Exact dimer ground states of a spin-½ chain with one dimer and a lone spin per cell

Each cell n ∈ ℤ has spins aₙ, bₙ and cₙ of length ½ (ħ = 1), in that order. With Tₙ = aₙ + bₙ,

H = D + λV, D = Σₙ 0.5 Tₙ², V = Σₙ [bₙ·Tₙ₊₁ + cₙ·Tₙ₊₁ + cₙ·Tₙ + 2 cₙ₊₁·Tₙ].

Singlets on these dimers have energy 0. Bracket the range −λ₋ ≤ λ ≤ λ₊ in which no state is lower.

Bounds are rounded outwards (lower ones down, upper ones up). Percentages come from the printed bounds.

If C is a spin, or a sum of spins, outside a dimer of total spin T, and has length at most ℓ, then −r T²/2 ≤ C·T ≤ ℓ T²/2, with r = 1 for ℓ = ½ and ℓ + 1 otherwise, the triplet being the worst case. H ≥ 0 as long as each dimer's term in D pays for its terms in λV.

For λ > 0, the terms of V, grouped by dimer, obey (bₙ₋₁ + cₙ₋₁ + cₙ + cₙ₊₁)·Tₙ + cₙ₊₁·Tₙ ≥ −(3 + 1) Tₙ²/2, so λ₊ ≥ 1/4. H is also the sum of the translates of

0.41 T₂² + 0.09 T₃² + λ[b₂·T₃ + 0.86 c₁·T₂ + 0.14 c₂·T₃ + 0.82 c₂·T₂ + 0.18 c₃·T₃ + 2 c₃·T₂],

which on c₁…c₃ first turns negative at |λ| = 0.2563 for total spin ½, 0.2570 for 3/2 and 0.5594 for 5/2 (and no sooner for any other), so λ₊ ≥ 0.256.

Any state with ⟨λV⟩ < 0 wins once |λ| > ⟨D⟩/|⟨V⟩|. Trial states that gained little or nothing are left out. As a product state that repeats every two cells, couple a₁ with c₁ to a singlet, so that ⟨a₁·c₁⟩ = −3/4; likewise b₁ with c₂; likewise a₂ with b₂. Per cell this has ⟨D⟩ = 3/8 and ⟨V⟩ = −9/8, so λ₊ ≤ 1/3. The best state of a finite run, with singlets and unpolarized lone spins elsewhere, gives λ₊ ≤ 0.2929 on c₁…c₃ (total spin ½), 0.2801 on a₁…c₃ (½), 0.2792 on c₁…c₄ (1) and 0.2788 on a₁…c₄ (1). The shares printed above for c₁…c₃ are rounded, so its optimized bound below is higher. Sharing each term among its copies in a cluster, equally or optimally, gives these lower bounds on λ₊:

best cluster tried of each length | equal shares | optimized | short of 0.2788 by | time
a₁…c₂ | 0.1999 | 0.2279 | 18% | 0.04 s
c₁…c₃ | 0.186 | 0.257 | 7.8% | 0.05 s
b₁…c₃ | 0.173 | 0.266 | 4.6% | 0.06 s
a₁…c₃ | 0.198 | 0.268 | 3.9% | 0.09 s
c₁…c₄ | 0.211 | 0.2705 | 3.0% | 0.2 s
b₁…c₄ | 0.208 | 0.2730 | 2.1% | 0.7 s
a₁…c₄ | 0.218 | 0.2735 | 1.9% | 4 s

So 0.2735 ≤ λ₊ ≤ 0.2788. The lower bound comes from the row a₁…c₄, and the upper from the finite run a₁…c₄, by separate certificates that are not printed.

For λ < 0, the terms of −V, grouped by dimer, obey −(bₙ₋₁ + cₙ₋₁ + cₙ + cₙ₊₁)·Tₙ − cₙ₊₁·Tₙ ≥ −(2 + 1/2) Tₙ²/2, so λ₋ ≥ 2/5.

As a product state that repeats every cell, point a₁, b₁, c₁ up. Per cell this has ⟨D⟩ = 1 and ⟨V⟩ = 5/2, so λ₋ ≤ 2/5. So λ₋ = 2/5 exactly.